Glauber dynamics of the hard-core gas on the square lattice with diagonals

Every site of the square lattice with diagonals (each site has 4 axial bonds and 4 diagonal bonds) has a particle (●) or none (○). A configuration's weight has a factor 0 per bond with both ends occupied and 1/8 per particle. At rate 1 each site is redrawn given the rest. Bound the generator's least nonzero decay rate Δ, for all large periodic systems whose sides are multiples of 6 cells.

All bounds and ranges are rounded outwards (lower limits down, upper ones up). The percentage width comes from the printed bounds.

Dobrushin's bound. A one-site difference between two coupled copies heals at rate 1. It spreads to a neighbour no faster than its influence, the total variation by which it changes that neighbour's law. So Δ ≥ 1 − Σ influence. Throughout, outside neighbours are treated as independent, even if shared or adjacent, which only adds cases. A site's law, as one neighbour (the partner) changes, with one row for each value of its odds:
other neighbours | odds ●:○ without the partner | P(●) if the partner is ●, ○ | influence
axial bond:
axial ●●●, diagonal ●●●● | 0:1 | 0, 0 | 0
axial ○○○, diagonal ○○○○ | 1:8 | 0, 1/9 | 1/9
diagonal bond:
axial ●●●●, diagonal ●●● | 0:1 | 0, 0 | 0
axial ○○○○, diagonal ○○○ | 1:8 | 0, 1/9 | 1/9
Here 1 − (4·1/9 + 4·1/9) gives Δ ≥ 1/9.

Pairs. Minus the generator is a sum H of projectors hₓ = 1 − (conditional average over site x), which commute unless adjacent, so H² ≥ H + Σ{h,h′} over bonds. Also {h,h′} ≥ −c(h + h′), with c the two sites' maximal correlation given the rest. The largest distinct values:
bond | their odds without each other | joint weights | c²
axial | 1:8, 1:8 | [[0,1], [1,8]] | 1²/(1·9·1·9) = 1/81
diagonal | 1:8, 1:8 | [[0,1], [1,8]] | 1²/(1·9·1·9) = 1/81
So the largest c on each bond equals the largest influence, and this gains nothing on Dobrushin.

Clusters. A semidefinite program shares the products in H² among the bonds and the connected sets of k sites, so that each set's Σb{h,h′} + Σah is ≥ 0 for every boundary. Then Δ ≥ 1 − Σa, summed over the sets that contain a site.
k | shapes | boundary cases | Δ ≥ (each a constant) | Δ ≥ (each a depends on the neighbours) | unknowns in the latter | seconds
2 | 2 | 4 | 0.111 | 0.111 | 2 | 0.02
3 | 4 | 26 | 0.499 | 0.499 | 20 | 0.04
4 | 15 | 159 | 0.578 | 0.578 | 103 | 0.3
Without the positive products of non-neighbours, k = 4 gives 0.560.

Upper bound. Δ ≤ ⟨H²⟩/⟨H⟩ for any test function. Take Σεₓuₓ, with u = 1, 0 on ●, ○ and ε having phases in multiples of π/3 whose differences have mean cosine 0 on axial bonds and −1 on diagonal bonds (averaging over the pattern's symmetric images gives every such bond that mean). With dₓ = hₓuₓ, the ratio is 1 + 2Σ_bonds Re(ε*ε′)⟨dd′⟩/Σ_sites |ε|²⟨d²⟩. Each average lies between its extremes over all boundary conditions of a surrounding patch:
patch | ⟨d²⟩ | ⟨dd′⟩ axial | ⟨dd′⟩ diagonal | Δ ≤
14 sites (0.2 s) | 0.0464 to 0.0988 | 0.00392 to 0.00988 | 0.00329 to 0.00988 | 0.867
20 sites (2 s) | 0.0464 to 0.079 | 0.00392 to 0.00922 | 0.00329 to 0.00839 | 0.834
Per cell, the last is 1 + (−4·0.00329)/(0.079). So 0.578 ≤ Δ ≤ 0.834, a width of 31% of the upper bound.